Delsarte–Yudin bounds for 90 pure states on ℂP³ with the Gaussian core exp(−6r²)

N = 90 pure states of a system with 4 levels act as classical particles. Unit vectors x and y have the distance r = √(1 − |⟨x,y⟩|²). The energy E sums exp(−6r²) over all 4005 pairs, and E₀ is its minimum.

Bounds are rounded outwards (lower ones down, upper ones up). Gaps come from the printed bounds, and shares of the gap are rounded so that they add up.

With t = |⟨x,y⟩|², a pair has f(t) = exp(6t − 6). The zonal polynomials of ℂP³ are P₁ = (4t − 1)/3, P₂ = (15t² − 10t + 1)/6, P₃ = (56t³ − 63t² + 18t − 1)/10, P₄ = (210t⁴ − 336t³ + 168t² − 28t + 1)/15, … By the addition theorem, each structure factor S_k = 1 + (1/45) Σ_pairs P_k(t) is a sum of squares. For h = Σ c_k P_k,
E = 4050 c₀ − 45 h(1) + Σ_pairs (f − h) + 45 Σ_(k≥1) c_k S_k,
so E₀ ≥ 4050 c₀ − 45 h(1) if h ≤ f and c₁, c₂, … ≥ 0.

Where should h touch f? The uniform moments are ⟨t^j⟩ = 1/4, 1/10, 1/20, 1/35, … If S₁ to S_m vanished, a particle's 89 partners would have Σ t^j = 90⟨t^j⟩ − 1 = 43/2, 8, 7/2, 11/7, … up to j = m. Rule m, the Gauss or Radau quadrature for these sums, puts w partners at each root t of a polynomial. As f's derivatives are nonnegative, its Hermite interpolant there is an h ≤ f. Each has c_k ≥ 0, and proves E₀ ≥ 45 Σ w f. The last column is the rule's own 1 + Σ w P_(m+1)(t), which no real configuration can make negative. All entries are calculated from the unrounded t and w.
m | polynomial | t (w) | f(t) | lower bound | S_(m+1)
1 | 178t − 43 | 0.242 (89) | 0.01056 | 42.2 | −7.0
2 | t(43t − 16) | 0 (31.22), 0.372 (57.78) | 0.002479, 0.02311 | 63.5 | −2.9
3 | 111t² − 62t + 5 | 0.098 (53.74), 0.461 (35.26) | 0.004456, 0.03935 | 73.21 | 0.32
At m = 4 the rule needs w = −18 at t = 0. Rule 3 has S₅ = 2.9, S₆ = −0.024, S₇ = 0.73, S₈ = 1.5, S₉ = 0.87.

For an explicit h of degree 3, round the nodes to 0.1, 0.1, 0.45, 0.45 (doubled where h is tangent). Calculated unrounded and shown to 5 decimals, f's divided differences are
order 0: 0.00452, 0.00452, 0.03688, 0.03688
order 1: 0.0271, 0.09248, 0.2213
order 2: 0.18679, 0.36807
order 3: 0.51793
h = 0.00452 + 0.0271(t − 0.1) + 0.18679(t − 0.1)² + 0.51793(t − 0.1)²(t − 0.45)
= 0.00134 + 0.04153t − 0.14987t² + 0.51793t³
= 0.02264 + 0.1227 P₁ + 0.17312 P₂ + 0.09249 P₃.
Here f − h = (t − 0.1)²(t − 0.45)² f⁽⁴⁾(ξ)/24 ≥ 0, h(1) = 0.411 and E₀ ≥ 73.1.

Rule 3 violates S₆ ≥ 0. Linear programs go further, with h ≤ f proved in interval arithmetic.
degree | k > 3 held at S_k ≈ 0 | nearest shells t (w) with w ≥ 0.01, uncertified | lower bound | next S_k ≤ −0.002 (k ≤ 16) | seconds
6 | 6 | 0 (0.24), 0.098 (53.56), 0.461 (35.19) | 73.22 | – | 0.04

The best of 763 numerical descents has, numerically, 90 inequivalent sites, with t from 0.0001 to 0.579. Its verified energy gives 73.22 ≤ E₀ ≤ 74.46. Random positions average 104.36, so the correlation energy (the amount that the upper bound saves) is 29.90. Relative to the correlation energy, the gap is 108% at degree 1, 37% at 2, 4.2% at 3 and 4.1% at 6.

Of the remaining gap of 1.24, Σ (f − h) supplies 66.4% (all shares are uncertified, and from unrounded values). Here the trial's pairs are assigned to the relaxed optimum's nearest shell in t:
r | partners, relaxed | partners, trial | share of gap
0.734 | 35.2 | 33.73 | 47.1%
0.949 | 53.6 | 47.44 | 17.8%
1.000 | 0.24 | 7.82 | 1.5%
The S_k supply 33.6%. Forbidding P_k at degree 6 adds the last column to the relative gap. A 0 means zero within the solvers' tolerance.
k | c_k | relaxed S_k | trial S_k | share of gap | loss
1 | 0.122 | 0 | 0.00019 | 0.1% | 196%
2 | 0.172 | 0 | 0.0047 | 2.9% | 93%
3 | 0.0879 | 0 | 0.016 | 5.2% | 29%
4 | 0 | 0.33 | 0.75 | 0% | 0
5 | 0 | 2.9 | 2.1 | 0% | 0
6 | 0.0121 | 0 | 0.57 | 25.4% | 0.043%

No slack term can exceed the gap, so a ground state has S₁ ≤ 1.24/(45c₁) ≤ 0.23.